Enclosing the natural occupation numbers of nitrous oxide

Nitrous oxide, NNO, is linear, in the order N–N′–O along z. It has N–N′ = 1.13 Å and N′–O = 1.18 Å. Ĥ is the Coulomb Hamiltonian of 16 electrons (6 more are frozen) in 11 orbitals: 4σ² 5σ² 6σ² 1π⁴ 7σ² 2π⁴ of Hartree–Fock (RHF) in cc-pVDZ, and the lowest 3 of the 4 virtual combinations closest to the STO-3G space. Its rounded integrals define a finite-basis problem, not the continuum one. Energies are in mEh, with totals counted from E(RHF) = −183.696 Eh. The Fock levels are 4σ −1618 (44% on N′), 5σ −1424 (47% on N′), 6σ −829 (73% on O), 1π −761 (53% on N′), 7σ −693 (84% on N), 2π −485 (57% on O), 3π 208 and 8σ 501 (44% on N′). Percentages are uncertified weights of orbitals on atoms and, below, of vectors in excitations i → a of the RHF determinant (only the largest are listed).

ψ is the lowest of 2377 ¹A₁ states (in C₂v), and n₁ ≥ … ≥ n₁₁ are the eigenvalues of its spin-summed one-electron density matrix. Given sharp floors L under its energy and β under the next level, bound them from the energies E and occupations of trial states φ: configuration interaction truncated by excitation rank. Bounds are rounded outwards. Widths are taken from the printed bounds; other table entries, intermediate steps and diagnostics use unrounded values.

As an exception, sums of occupations come from their rounded bounds. The margin (±) from Weyl's inequality is rounded up.

The second ¹A₁ level (90% 2π → 3π), rounded down, is β = 142. A verified Cholesky factorization of Ĥ − β plus a rank-one term proves that only ψ lies below it (this step needs the whole matrix, and is not timed below). A converged Temple bound gives L ≈ −168.121. By Eckart, the angle between φ and ψ has sin²θ ≤ (E − L)/(β − L). Half of any orbital's occupation is a probability, sin²α, and no measurement separates two states by more than their angle, so α moves by at most θ. By min–max this holds for each n_k.

CISDT lies 8.7932 above L, so θ ≤ arcsin √(8.7932/310.121) ≈ 0.1692. Its n₉ = 0.0769 has α = 0.1974, so ψ's lies between 2 sin²(0.1974 − θ) and 2 sin²(0.1974 + θ), in [0.001, 0.257]. Its n₈ = 1.9453 has α = 1.4047, so ψ's lies between 2 sin²(1.4047 − θ) and 2, in [1.783, 2]. Weyl's inequality with the trace distance gives only n₉ = 0.0769 ± 0.337, which does not even prove it positive. The last column divides by the uncertified true n₉ = 0.0907.
φ | dimension | ms to find φ | E − L | θ ≤ | true θ (uncertified) | n₈ of φ | of ψ | n₉ of φ | of ψ | width/n₉
RHF | 1 | <0.1 | 168 | 0.828 | 0.33 | 2 | [0.915, 2] | 0 | [0, 1.085] | 12
CISD | 97 | 1 | 18.6 | 0.248 | 0.096 | 1.9518 | [1.692, 2] | 0.0633 | [0, 0.342] | 3.8
CISDT | 449 | 18 | 8.79 | 0.170 | 0.062 | 1.9453 | [1.783, 2] | 0.0769 | [0.001, 0.257] | 2.8
CISDTQ | 1281 | 330 | 0.717 | 0.0481 | 0.015 | 1.9346 | [1.896, 1.965] | 0.0891 | [0.053, 0.133] | 0.88
CISDTQ5 | 2049 | 1900 | 0.0689 | 0.0150 | 0.0041 | 1.9336 | [1.922, 1.944] | 0.0905 | [0.078, 0.104] | 0.29

With CISDTQ5's θ ≤ 0.0150:
occupation | φ's natural orbital | in φ | α | in ψ
n₁ | 54% 4σ | 1.9990 | 1.5489 | [1.9972, 2]
n₂ | 61% 5σ | 1.9963 | 1.5276 | [1.9932, 1.9984]
n₃ | 60% 7σ | 1.9860 | 1.4869 | [1.980, 1.991]
n₄ | 54% 6σ | 1.9808 | 1.4726 | [1.974, 1.987]
n₅, n₆ | 86% 1π | 1.9788 | 1.4677 | [1.972, 1.985]
n₇, n₈ | 86% 2π | 1.9336 | 1.3876 | [1.922, 1.944]
n₉, n₁₀ | 100% 3π | 0.0905 | 0.2143 | [0.078, 0.104]
n₁₁ | 100% 8σ | 0.0322 | 0.1272 | [0.025, 0.041]

The weak occupations, from n₉ on, add up to [0.181, 0.249], while 16 less the others gives [0.16, 0.27]. Between 0.02 and 1.98, a common rule for choosing active orbitals, lie n₇ to n₁₁, and n₃, n₄, n₅ and n₆ remain undecided. Lowering L by 0.1 would widen n₉ to [0.072, 0.111], by 1 to [0.048, 0.146] and by 10 to [0.002, 0.293].

Varying N–N′, with new orbitals, CISDTQ5 gives:
N–N′ | E − L | β − L | θ ≤ | n₈ of φ | of ψ | n₉ of φ | of ψ
1.00 Å | 0.0336 | 382 | 0.00938 | 1.9535 (2π) | [1.947, 1.960] | 0.0655 (3π) | [0.059, 0.073]
1.13 Å | 0.0689 | 310 | 0.0150 | 1.9336 (2π) | [1.922, 1.944] | 0.0905 (3π) | [0.078, 0.104]
1.20 Å | 0.106 | 279 | 0.0195 | 1.9218 (2π) | [1.906, 1.937] | 0.1051 (3π) | [0.088, 0.124]
1.40 Å | 0.309 | 202 | 0.0392 | 1.8859 (2π) | [1.846, 1.920] | 0.1500 (3π) | [0.111, 0.194]